Sturm sequences for eight bosons that pair into molecules

Atoms a and molecules b are bosons with a†a + 2b†b = 8, and H = Ub†²b² + δb†b + g(b†a² + h.c.). Enclose the two lowest levels E₀ and E₁ for
  (a) U = 1, δ = −1, g = 2
  (b) U = 2, δ = −6, g = 3
  (c) U = 2, δ = 1, g = 2
  (d) U = −2, δ = −6, g = 3

Bounds are rounded outwards (lower ones down, upper ones up), and square roots are rounded up. Percentages come from the rounded numbers as printed, and are rounded up.

(a) In the states with k molecules, for k = 0 to 4, H is tridiagonal, and the squared element from k to k + 1 is cₖ = g²(k + 1)(8 − 2k)(7 − 2k). The diagonal is d = (0, −1, 0, 3, 8), and c = (224, 240, 144, 32). With √c ≤ (15, 15.5, 12, 5.7), Gershgorin gives E₀ ≥ −31.5. Gaussian elimination writes H − E as a sum of squares, weighted by the pivots q₀ = d₀ − E and qₖ₊₁ = dₖ₊₁ − E − cₖ/qₖ. By Sylvester's law of inertia, as many are negative as there are levels below E. They are exact fractions, shown rounded:
E | pivots (rounded) | levels below E
−23.8 | 23.80, 13.39, 5.87, 2.28, 17.79 | 0
−23.7 | 23.70, 13.25, 5.58, 0.92, −3.25 | 1
−7.4 | 7.40, −23.87, 17.45, 2.15, 0.52 | 1
−7.3 | 7.30, −24.38, 17.14, 1.90, −1.55 | 2
So −23.8 < E₀ < −23.7 and −7.4 < E₁ < −7.3. E₁ − E₀ is 16.4 to within 0.7%.

(b) The diagonal is d = (0, −6, −8, −6, 0), and c = (504, 540, 324, 72). With √c ≤ (22.5, 23.3, 18, 8.5), Gershgorin gives E₀ ≥ −51.8.
E | pivots (rounded) | levels below E
−41.2 | 41.20, 22.97, 9.69, 1.76, 0.21 | 0
−41.1 | 41.10, 22.84, 9.45, 0.83, −45.62 | 1
−17.8 | 17.80, −16.51, 42.50, 4.18, 0.56 | 1
−17.7 | 17.70, −16.77, 41.89, 3.97, −0.46 | 2
So −41.2 < E₀ < −41.1 and −17.8 < E₁ < −17.7. E₁ − E₀ is 23.4 to within 0.5%.

(c) The diagonal is d = (0, 1, 6, 15, 28), and c = (224, 240, 144, 32). With √c ≤ (15, 15.5, 12, 5.7), Gershgorin gives E₀ ≥ −29.5.
E | pivots (rounded) | levels below E
−20.6 | 20.60, 10.73, 4.22, 1.52, 27.50 | 0
−20.5 | 20.50, 10.57, 3.80, −2.38, 61.92 | 1
−1.6 | 1.60, −137.40, 9.35, 1.19, 2.79 | 1
−1.5 | 1.50, −146.83, 9.13, 0.74, −14.00 | 2
So −20.6 < E₀ < −20.5 and −1.6 < E₁ < −1.5. E₁ − E₀ is 19 to within 0.6%.

(d) The diagonal is d = (0, −6, −16, −30, −48), and c = (504, 540, 324, 72). With √c ≤ (22.5, 23.3, 18, 8.5), Gershgorin gives E₀ ≥ −57.3.
E | pivots (rounded) | levels below E
−54.5 | 54.50, 39.25, 24.74, 11.41, 0.19 | 0
−54.4 | 54.40, 39.14, 24.60, 11.23, −0.01 | 1
−44.7 | 44.70, 27.42, 9.01, −21.26, 0.09 | 1
−44.6 | 44.60, 27.30, 8.82, −22.14, −0.15 | 2
So −54.5 < E₀ < −54.4 and −44.7 < E₁ < −44.6. E₁ − E₀ is 9.8 to within 1.1%.